Is there a gap in a qubit chain with the moves 010 ↔ 100 and 011 ↔ 101?

Each site of an infinite chain has the states |0⟩, |1⟩, and H = Σhᵢ, where hᵢ acts on 3 consecutive sites as P₁ + P₂ + 2P₃, with orthogonal projectors on
P₁: 3|010⟩ − 2|100⟩
P₂: |011⟩ − 2|101⟩
P₃: |001⟩
Bound Δ, the infimum of the positive spectrum over all finite defects and domain walls between zero-energy states.

All bounds are rounded outwards (lower ones down, upper ones up). The percentage width comes from the printed bounds, as does the percentage after “at least”, which is rounded down.

The moves conserve the count N(1). Up to period 3, the repeating patterns on which no term acts are 0 and 1.

Upper bounds. H maps a finite defect in such patterns only to other shapes and positions of it, and any positive level among these is at least Δ (z is the Bloch phase per step, tried at ±1). A search of hundreds of defects for low levels gave these examples:
- …000 1 000… only hops, in steps of 1. On it 13H = 39 − 6z − 6z⁻¹. At z = 1 this is 27/13.
- …111 0 111… only hops, in steps of 1. On it 5H = 5 − 2z − 2z⁻¹. At z = 1 this is 1/5.
- …111 000… reaches more than 1000 shapes. Keeping 3, 10, 40, 200, 1000 of them, always adding the narrowest neighbour (widths up to 3, 5, 7, 9, 11), and minimizing ⟨H²⟩/⟨H⟩, which ignores zero modes, gives Δ ≤ 0.282, 0.1581, 0.1539, 0.1537, 0.1537.

On 4 sites, h₁+h₂ splits the strings on which it acts into connected classes:
0001: 2
0010 0100 1000: [[35,−6,0], [−6,13,−6], [0,−6,4]]/13, characteristic polynomial 169x³ − 676x² + 575x − 32, eigenvalues 0.0598, 1.12, 2.82
0011 0101 1001: [[143,−26,0], [−26,97,−30], [0,−30,150]]/65, characteristic polynomial 65x³ − 390x² + 743x − 438, eigenvalues 1.15, 2.24, 2.60
0110 1010 1100: [[13,−26,0], [−26,97,−30], [0,−30,20]]/65, characteristic polynomial x(65x² − 130x + 29), eigenvalues 0, (65 − 6√65)/65, (65 + 6√65)/65
0111 1011 1101: [[1,−2,0], [−2,5,−2], [0,−2,4]]/5, eigenvalues 0, 3/5, 7/5

On 5 sites, h₁+h₂+h₃ has these lowest classes:
00001: 2
00010 00100 01000 10000: [[35,−6,0,0], [−6,39,−6,0], [0,−6,13,−6], [0,0,−6,4]]/13, characteristic polynomial 169x⁴ − 1183x³ + 2567x² − 1721x + 96, eigenvalues 0.0612, 1.13, 2.41, 3.39
00110 01010 01100 10010 10100 11000: [[143,−26,0,0,0,0], [−26,142,−30,−30,0,0], [0,−30,33,0,−26,0], [0,−30,0,195,−30,0], [0,0,−26,−30,117,−30], [0,0,0,0,−30,20]]/65, eigenvalues 0.102, 0.351, 1.78, 1.88, …
00111 01011 01101 10011 10101 11001: [[143,−26,0,0,0,0], [−26,110,−26,−30,0,0], [0,−26,65,0,−26,0], [0,−30,0,163,−26,0], [0,0,−26,−26,149,−30], [0,0,0,0,−30,150]]/65, eigenvalues 0.660, 1.52, 1.82, 2.30, …
01110 10110 11010 11100: [[13,−26,0,0], [−26,65,−26,0], [0,−26,97,−30], [0,0,−30,20]]/65, characteristic polynomial x(x − 1)(325x² − 650x + 93), eigenvalues 0, (65 − 2√754)/65, 1, (65 + 2√754)/65
01111 10111 11011 11101: [[1,−2,0,0], [−2,5,−2,0], [0,−2,5,−2], [0,0,−2,4]]/5, characteristic polynomial x(x − 1)(25x² − 50x + 17), eigenvalues 0, (5 − 2√2)/5, 1, (5 + 2√2)/5

A short certificate, checked exactly, is M = 0.07{h₁,h₂} + 0.22{h₂,h₃} + 0.34{h₃,h₄} + 0.37{h₄,h₅} + 0.15{h₁,h₃} + 0.4{h₂,h₄} + 0.45{h₃,h₅} + 0.4{h₁,h₄} + 0.6{h₂,h₅} + {h₁,h₅} + ΣᵢΣ_P aᵢ(P) g(P) Pᵢ ≥ 0, where h = Σg(P) P:
projector | g | a₁, a₂, a₃, a₄, a₅ | g − Σa
P₁ | 1 | 0.02, 0.12, 0.23, 0.3, 0.25 | 0.08
P₂ | 1 | 0.03, 0.1, 0.28, 0.43, 0.08 | 0.08
P₃ | 2 | 0.15, 0.4, 0.6, 0.6, 0.17 | 0.08
The anticommutators have total weight 1 at each distance up to 4, as in H², and farther terms commute and have products ≥ 0. So the translates of M add up to at most H² − 0.08H, and Δ ≥ 0.08.

Lower bounds. Let εₘ be the least nonzero level of m consecutive terms with open ends. Terms more than 2 apart commute, so their products are ≥ 0, and ‖h‖ ≤ 2. Squaring the block and adding its translates, as Knabe did, then gives Δ ≥ (mεₘ − 2² × 2)/(m − 2), which no length below makes positive. More flexibly, a semidefinite program makes Σᵢⱼhᵢhⱼ/(m − |i − j|) − γΣhᵢ/m + Y⊗1 − 1⊗Y ≥ 0 on the block, where Y acts on the excited states of m − 1 terms, within each class of strings that they connect. Over all translates Y cancels and only distant products are missing, so H² ≥ γH and Δ ≥ γ.
m | largest matrix | εₘ ≥ | in the class of | unknowns in Y | γ | seconds
3 | 6 | 0.0612 | 00010 | 19 | 0.0216 | 0.04
4 | 10 | 0.0612 | 000010 | 75 | 0.118 | 0.05
5 | 20 | 0.0612 | 0000010 | 271 | 0.140 | 0.09
6 | 35 | 0.0612 | 00000010 | 973 | 0.1480 | 0.5
7 | 70 | 0.0612 | 000000010 | 3543 | 0.1511 | 11
8 | 126 | 0.0612 | 0000000010 | – | not run | 0.09
9 | 252 | 0.0612 | 00000000010 | – | not run | 0.2

What mattered at m = 6. Each version of that inequality is limited by a worst block state (uncertified), whose products at distance 0, 1, … add up to about the best γ, in units of its energy. With Y = 0 it has 34, 64, 2, <1, ≈0, ≈0% of its energy on successive terms, whereas Y forces equal shares.
version | % of its energy in the leading parts of h | products by distance | γ
Y = 0 | P₁: 80, P₃: 20 | 1.203, −1.475, 0.132, ≈0, ≈0, ≈0 | none
no products beyond distance 2 | P₁: 52, P₂: 44, P₃: 4 | 1.043, −1.074, 0.139 | 0.107
full | P₁: 58, P₂: 38, P₃: 4 | 1.040, −1.081, 0.166, 0.019, 0.004, 0.001 | 0.1480

So 0.1511 ≤ Δ ≤ 0.1537, a width of 1.7% of the upper bound. The level ε₉ ≤ 0.0613, with 34, 64, 2, ≈0, ≈0, ≈0, ≈0, ≈0, ≈0% of its energy on successive terms, lies at least 59% below Δ: the ends put it inside the bulk gap.